The monomer–dimer gas on a three-dimensional net with coordination 4, 5 and 6

The infinite net has sites A, B, C and D in each cell (r₁,r₂,r₃). The bonds are A–C, A–C(0,0,−1), A–D, A–D(0,0,−1), B–B(1,0,0), B–C(0,−1,0), B–D, B–D(0,0,−1), C–C(1,0,0), D–D(1,0,0) and their translates, where a bare letter means cell 0. Dimers cover bonds, no two sharing a site, with activity z = 1. Bound the pressure p = lim (ln Z)/N per site.

Bounds are rounded outwards (lower ones down, upper ones up). Gaps and percentages come from the printed numbers.

By Heilmann–Lieb the matching polynomial's roots are real, with squares x ≤ 4(6 − 1) = 20. So p is the mean of g(x) = ½ ln(1 + x), whose derivatives alternate in sign. By Godsil, ⟨xᵏ⟩ counts closed walks of length 2k on the tree of self-avoiding paths.

From A, the paths of 1, 2, … steps number 4, 18, 72, 284, 1158, and the closed walks of 2, 4, … steps 4, 4² + 2×4 + 2×5 = 34, 4³ + 2×4×18 + 2×4² + 2×5² + 72 = 362, then 4294 and 54302.
From B, the paths of 1, 2, … steps number 5, 22, 90, 348, 1384, and the closed walks of 2, 4, … steps 5, 5² + 3×4 + 2×5 = 47, 5³ + 2×5×22 + 3×4² + 2×5² + 90 = 533, then 6611 and 86405.
From C, the paths of 1, 2, … steps number 5, 18, 74, 304, 1216, and the closed walks of 2, 4, … steps 5, 5² + 2×3 + 3×4 = 43, 5³ + 2×5×18 + 2×3² + 3×4² + 74 = 445, then 5099 and 62433.
From D, the paths of 1, 2, … steps number 6, 24, 98, 386, 1504, and the closed walks of 2, 4, … steps 6, 6² + 2×3 + 2×4 + 2×5 = 60, 6³ + 2×6×24 + 2×3² + 2×4² + 2×5² + 98 = 702, then 8876 and 117550.
With five rings of 4 bonds per cell, the mean first departs from that on the tree of all non-reversing paths at k = 4: 6230 − 8×5/4 = 6220.

For k = 0, 1, …, the moments mₖ = ⟨xᵏ⟩ begin 1, 5, 46, 1021/2, 6220, 160345/2, 2145989/2, 29502567/2. The means of (20 − x)xᵏ begin 15, 54, 819/2, 3990, 88455/2, 1060911/2.

A Gauss, Radau or Lobatto rule replaces the spectrum by a few weighted nodes with the same moments up to order K, fixing none, one or both ends of x's range as nodes. The others are the roots of a polynomial that is orthogonal under the weight which vanishes at those ends. The rule integrates a Hermite interpolant of g, whose remainder has one sign, so rules with a node at 0 give lower bounds and the others upper bounds.
K = 1: Lobatto gives (3/4) g(0) + (1/4) g(20), so p ≥ 0.380.
   Gauss gives g(5), so p ≤ 0.896.
K = 2: Radau gives (21/46) g(0) + (25/46) g(46/5), so p ≥ 0.631.
   Radau gives (75/82) g(18/5) + (7/82) g(20) ≈ 0.698 + 0.130, so p ≤ 0.828.
K = 3: Lobatto gives (717/1820) g(0) + 0.5735 g(91/12) + (97/2980) g(20) ≈ 0 + 0.616 + 0.050, so p ≥ 0.666.
   Gauss, from the roots of 14x² − 187x + 291, gives 0.6720 g(1.798) + 0.3280 g(11.56) ≈ 0.346 + 0.415, so p ≤ 0.761.
K = 4: Radau, from the roots of 582x² − 10156x + 34013, gives 0.29415 g(0) + 0.49067 g(4.520) + 0.21518 g(12.93) ≈ 0 + 0.419 + 0.283, so p ≥ 0.702.
   Radau, from the roots of 1434x² − 16772x + 21231, gives 0.6105 g(1.444) + 0.3766 g(10.25) + 0.01286 g(20) ≈ 0.273 + 0.456 + 0.020, so p ≤ 0.749.
K = 5: Lobatto, from the roots of 21231x² − 335280x + 973805, gives 0.2668 g(0) + 0.46894 g(3.8365) + 0.2591 g(11.96) + 0.005154 g(20) ≈ 0 + 0.3696 + 0.3319 + 0.0078, so p ≥ 0.709.
   Gauss, from the roots of 6670x³ − 143774x² + 755542x − 569141, gives 0.4865 g(0.9015) + 0.36383 g(6.8644) + 0.1497 g(13.79) ≈ 0.1563 + 0.3752 + 0.2016, so p ≤ 0.734.
K = 6: Radau, from the roots of 569141x³ − 14541166x² + 104136083x − 181410319, gives 0.21541 g(0) + 0.39654 g(2.574) + 0.27791 g(8.636) + 0.11014 g(14.34) ≈ 0 + 0.2525 + 0.3148 + 0.1504, so p ≥ 0.717.
   Radau, from the roots of 3464033x³ − 69067498x² + 326879879x − 212657647, gives 0.4519 g(0.7715) + 0.3619 g(6.081) + 0.18415 g(13.086) + 0.002032 g(20) ≈ 0.1292 + 0.3542 + 0.2436 + 0.0031, so p ≤ 0.731.

Gaps are relative to the last row's midpoint, p ≈ 0.723, and some odd K are skipped.
K | p ≥ | p ≤ | gap/p
6 | 0.717 | 0.731 | 1.9%
7 | 0.7193 | 0.7261 | 0.94%
8 | 0.7215 | 0.7253 | 0.53%
10 | 0.7226 | 0.7239 | 0.18%
12 | 0.72302 | 0.72338 | 0.050%
These rules and 12 exact moments took 3 s. The Mayer series begins 5/2 − 23/2 + 1021/12 − 1555/2 ≈ −701.4, with growing terms. At K = 8, knowing only x ≤ 40 gives p ≤ 0.7257, and having no ceiling p ≤ 0.7261, which multiply the gap by 1.1 and 1.2.

The covered share of the sites is ρ = ⟨zx/(1 + zx)⟩. Its derivatives in x alternate too, and the rules without the top node are Padé approximants. These are the first few.
ρ ≤ 5z/(1 + 5z) ≤ 0.8334
ρ ≥ 25z/(5 + 46z) ≥ 0.4901
ρ ≤ (70z + 291z²)/(14 + 187z + 291z²) ≤ 0.7338
ρ ≥ (2910z + 24008z²)/(582 + 10156z + 34013z²) ≥ 0.6015
ρ ≤ (33350z + 412050z² + 569141z³)/(6670 + 143774z + 755542z² + 569141z³) ≤ 0.6878
K = 12 gives 0.6565 ≤ ρ ≤ 0.6589. The Bethe approximation, which ignores rings, gives p ≈ 0.72248, and that lies 0.075% of p below the lower bound.